A ladder of bounds on the lowest ¹Σ⁺, ³Σ⁺ and ³Π levels of NeH⁹⁺ at R = 0.6 bohr

Two electrons move in the continuum around fixed nuclei: Ne and H are a distance R apart, where R = 0.6. In atomic units Ĥ = h₁ + h₂ + 1/r₁₂, with h = −∇²/2 − 10/r_Ne − 1/r_H. Energies omit the nuclear repulsion, 10/0.6 ≈ 16.667. The point group is C∞v, of whose rotations about the z axis only multiples of 45° are used to sort the states. In each of the sectors ¹Σ⁺ (totally symmetric), ³Σ⁺ and ³Π (transforming like x), the levels are E₀ ≤ E₁ ≤ …, with each multiplet counted once. Enclose E₀.

Bounds are rounded outwards (lower ones and ρ down, upper ones up). Percentage gaps come from the printed numbers.

The simplest bound unites the centres. With the hydrogen-like g_A = −∇²/2 − 11/r_A, h = (10/11)g_Ne + (1/11)g_H, so dropping the repulsion and filling each g's shells gives at least −121 for singlets (1s²) and −75.625 for triplets (1s 2s). The states of h below −5.4 are counted by the eigenvalues above 1 of its Birman–Schwinger kernel. Expanding that in 1300 Sturmians, with a bound on the rest, shows that eigenvalue number 15 is at most 0.858, so there are only 14: 6×σ + 3×π + δ. Gaussian orbitals |i⟩ approximate those, and 5×σ + 3×π + δ more, marked °, allow for correlation. Bounds on their residuals prove h ≥ Σ eᵢ|i⟩⟨i| − 5.4(1 − P), where P projects on all 27. These are the main ones used below, with their radius about the centre of charge, their mean inverse distance from each kind of centre (which shows where they sit) and their e:

orbital | √⟨r²⟩ | ⟨1/r_Ne⟩ | ⟨1/r_H⟩ | e
1σ | 0.181 | 10.00 | 1.67 | −51.672
2σ | 0.543 | 2.52 | 2.62 | −14.967
1π | 0.537 | 2.54 | 1.45 | −13.929
3σ | 0.631 | 2.54 | 1.08 | −13.575
4σ | 1.0 | 1.32 | 1.72 | −7.118
2π | 1.1 | 1.21 | 1.24 | −6.736
5σ | 1.2 | 1.16 | 1.15 | −6.648
3π | 1.3 | 1.16 | 0.82 | −6.360
4π° | 1.0 | 2.04 | 1.16 | −1.838

¹Σ⁺ has 11·12/2 (σ⊗σ) + 6·7/2 (π⊗π) + 2·3/2 (δ⊗δ) = 90 configurations. ³Σ⁺ has 11·10/2 (σ⊗σ) + 6·5/2 (π⊗π) + 2·1/2 (δ⊗δ) = 71 configurations. ³Π has 11·6 (σ⊗π) + 6·2 (π⊗δ) = 78 configurations. Without repulsion a configuration has its bare energy, the sum of its e. A state with an electron outside P is only known to lie above −51.672 − 5.4 = −57.072, a ceiling on every bound from these orbitals. Bazley's projection restores part of the repulsion: by Cauchy–Schwarz, 1/r₁₂ is at least the operator that is (Q r₁₂ Q)⁻¹ on a set Q of configurations and 0 elsewhere, so that replacement lowers every level.

Alone in Q, a configuration is lifted by 1/⟨r₁₂⟩, which is less than its true ⟨1/r₁₂⟩, while the others stay at their bare energies. The lowest few are:

sector | configuration | bare | ⟨r₁₂⟩ | bare + 1/⟨r₁₂⟩ | ⟨1/r₁₂⟩
¹Σ⁺ | (1σ)² | −51.672 − 51.672 = −103.344 | 0.2188 | −98.77 | 6.25
¹Σ⁺ | 1σ 2σ | −51.672 − 14.967 = −66.639 | 0.5385 | −64.78 | 2.52
¹Σ⁺ | 1σ 3σ | −51.672 − 13.575 = −65.247 | 0.5720 | −63.50 | 2.45
¹Σ⁺ | 1σ 4σ | −51.672 − 7.118 = −58.790 | 0.9754 | −57.76 | 1.33
³Σ⁺ | 1σ 2σ | −51.672 − 14.967 = −66.639 | 0.5599 | −64.85 | 2.14
³Σ⁺ | 1σ 3σ | −51.672 − 13.575 = −65.247 | 0.5876 | −63.55 | 2.04
³Σ⁺ | 1σ 4σ | −51.672 − 7.118 = −58.790 | 0.9785 | −57.77 | 1.26
³Σ⁺ | 1σ 5σ | −51.672 − 6.648 = −58.320 | 1.170 | −57.47 | 1.07
³Π | 1σ 1π | −51.672 − 13.929 = −65.601 | 0.5292 | −63.71 | 2.29
³Π | 1σ 2π | −51.672 − 6.736 = −58.408 | 1.007 | −57.41 | 1.19
³Π | 1σ 3π | −51.672 − 6.360 = −58.032 | 1.181 | −57.19 | 1.09
³Π | 1σ 4π° | −51.672 − 1.838 = −53.510 | 0.8505 | −52.33 | 1.87

With Q made of all configurations of the lowest orbitals (5.6 s in all), each sector's first two levels are bounded as follows:

orbitals | size of Q in ¹Σ⁺ | E₀ ≥ | E₁ ≥ | size of Q in ³Σ⁺ | E₀ ≥ | E₁ ≥ | size of Q in ³Π | E₀ ≥ | E₁ ≥
1 | 1 | −98.773 | −66.639 | 0 | −66.639 | −65.247 | 0 | −65.601 | −58.408
2 | 3 | −98.715 | −65.247 | 1 | −65.247 | −64.853 | 0 | −65.601 | −58.408
4 | 4 | −98.705 | −65.247 | 1 | −65.247 | −64.853 | 2 | −63.708 | −58.408
5 | 7 | −98.620 | −64.746 | 3 | −64.848 | −63.522 | 3 | −63.699 | −58.408
8 | 13 | −98.614 | −64.707 | 7 | −64.817 | −63.518 | 8 | −63.683 | −58.032
14 | 28 | −98.576 | −64.653 | 18 | −64.776 | −63.454 | 21 | −63.620 | −57.406
19 | 56 | −98.385 | −64.496 | 42 | −64.672 | −63.338 | 40 | −63.499 | −57.375
27 | 90 | −97.684 | −64.327 | 71 | −64.594 | −63.264 | 78 | −63.404 | −57.295

For a normalized ψ of K symmetrized correlated Gaussians, λ = ⟨Ĥ⟩ is an upper bound and r = (Ĥ − λ)ψ is the residual. If λ < ρ ≤ E₁, then (Ĥ − E₀)(Ĥ − ρ) ≥ 0, which gives Temple's E₀ ≥ λ − ‖r‖²/(ρ − λ). Even with half its kinetic energy, h is certified to stay above −104. So with T the electrons' kinetic energy and any s > 0, Ĥ + c ≥ (T + s)/2 for c = 208 + s/2. Dividing the product by Ĥ + c discounts the residual's short wavelengths, and gives the weighted bound E₀ ≥ λ − μ(ρ + c)/(ρ − λ) for a certified μ ≥ 2⟨r|(T + s)⁻¹|r⟩. Both norms are rounded up far enough to cover the rounding of λ.

¹Σ⁺ has ρ = −64.33, s = 50 and c = 233:

K | λ | ‖r‖² | μ | Temple's bound | weighted bound | seconds
1 | −88.080 | 5790 | 17.3 | −331.9 | −210.943 | 0.03
2 | −95.131 | 5070 | 4.67 | −259.8 | −120.705 | 0.05
4 | −96.749 | 3440 | 1.17 | −202.9 | −102.837 | 0.09
8 | −97.210 | 1130 | 0.0870 | −131.6 | −97.657 | 0.2
16 | −97.2416 | 481 | 0.00692 | −111.9 | −97.2771 | 0.4
32 | −97.24434 | 149 | 0.000453 | −101.78 | −97.24667 | 1
64 | −97.244507 | 69.0 | 2.03×10⁻⁵ | −99.35 | −97.244612 | 2.4

In the last row ρ − λ = 32.914507, so the weighted bound subtracts 2.03×10⁻⁵·168.67/32.914507 ≤ 0.000105.

³Σ⁺ has ρ = −63.27, s = 50 and c = 233:

K | λ | ‖r‖² | μ | Temple's bound | weighted bound | seconds
4 | −63.876 | 1450 | 0.380 | −2456.7 | −170.308 | 0.09
8 | −64.330 | 1400 | 0.365 | −1385.1 | −122.775 | 0.2
16 | −64.527 | 788 | 0.0917 | −691.5 | −76.910 | 0.4
32 | −64.567 | 288 | 0.0106 | −286.7 | −65.955 | 1
64 | −64.5723 | 107 | 0.000760 | −146.8 | −64.6714 | 2.4
128 | −64.5725 | 58.2 | 9.84×10⁻⁵ | −109.3 | −64.5854 | 7.0
256 | −64.57262 | 45.4 | 1.98×10⁻⁵ | −99.5 | −64.57520 | 24

In the last row ρ − λ = 1.30262, so the weighted bound subtracts 1.98×10⁻⁵·169.73/1.30262 ≤ 0.00258.

³Π has ρ = −57.3, s = 50 and c = 233 (its Gaussians also reach ³Φ, which Bazley's bound puts above −57.072):

K | λ | ‖r‖² | μ | Temple's bound | weighted bound | seconds
2 | −61.232 | 2820 | 3.48 | −778.5 | −216.735 | 0.06
4 | −62.847 | 2040 | 1.01 | −430.7 | −94.839 | 0.1
8 | −63.310 | 1110 | 0.161 | −248.1 | −68.017 | 0.3
16 | −63.373 | 386 | 0.0113 | −127.0 | −63.700 | 0.7
32 | −63.3793 | 133 | 0.00153 | −85.3 | −63.4236 | 1.5
64 | −63.37981 | 94.7 | 0.000325 | −79.0 | −63.38921 | 3.6
128 | −63.37991 | 39.7 | 8.10×10⁻⁵ | −69.91 | −63.38226 | 9.9

In the last row ρ − λ = 6.07991, so the weighted bound subtracts 8.10×10⁻⁵·175.7/6.07991 ≤ 0.00235.

Here are the lower bounds together. In brackets is each one's gap to the best upper bound, relative to the ionization energy (the ion's ground energy, from a separate trial function, less this level's upper bound: −51.668 + 97.244 = 45.576 for ¹Σ⁺, −51.668 + 64.572 = 12.904 for ³Σ⁺, −51.668 + 63.379 = 11.711 for ³Π).

method | ¹Σ⁺ | ³Σ⁺ | ³Π
united centres | −121 (52%) | −75.625 (86%) | −75.625 (105%)
bare | −103.344 (13%) | −66.639 (16%) | −65.601 (19%)
Bazley, one configuration | −98.773 (3.4%) | −65.247 (5.2%) | −63.712 (2.8%)
Bazley, 27 orbitals | −97.684 (0.96%) | −64.594 (0.17%) | −63.404 (0.21%)
Temple | −99.35 (4.6%) | −99.5 (271%) | −69.91 (56%)
weighted | −97.244612 (0.00023%) | −64.57520 (0.020%) | −63.38226 (0.020%)
E₀ ∈ | [−97.244612, −97.244507] | [−64.57520, −64.57262] | [−63.38226, −63.37991]

³Σ⁺ − ¹Σ⁺ is in [32.669307, 32.671992], and the first row whose bound on ³Σ⁺ proves that order is "united centres". ³Π − ¹Σ⁺ is in [33.862247, 33.864702], and the first row whose bound on ³Π proves that order is "united centres". Adding at least 16.666 for the centres puts ¹Σ⁺ above −80.579, at least 13.268 above separated ground-state Ne⁸⁺ + H⁺ (at most −(10 − 5/16)² ≤ −93.847, by a screened 1s² trial function). Adding at least 16.666 for the centres puts ³Σ⁺ above −47.910, at least 2.590 above separated ground-state Ne⁹⁺ + H (−50 − 1/2 = −50.5). The lowest triplet is ³Σ⁺, as the same methods give ³Π ≥ −63.38226, ³Δ ≥ −57.098 and at least −57.072 in every other sector. The last trial functions have these means, which are not bounds (Σ runs over the electrons, and equivalent centres are averaged):

state | kinetic energy | r₁₂ | 1/r₁₂ | Σ1/r_Ne | Σ1/r_H
¹Σ⁺ | 93.895 | 0.230 | 5.937 | 19.373 | 3.342
³Σ⁺ | 61.086 | 0.600 | 1.987 | 12.338 | 4.265
³Π | 60.772 | 0.566 | 2.145 | 12.321 | 3.089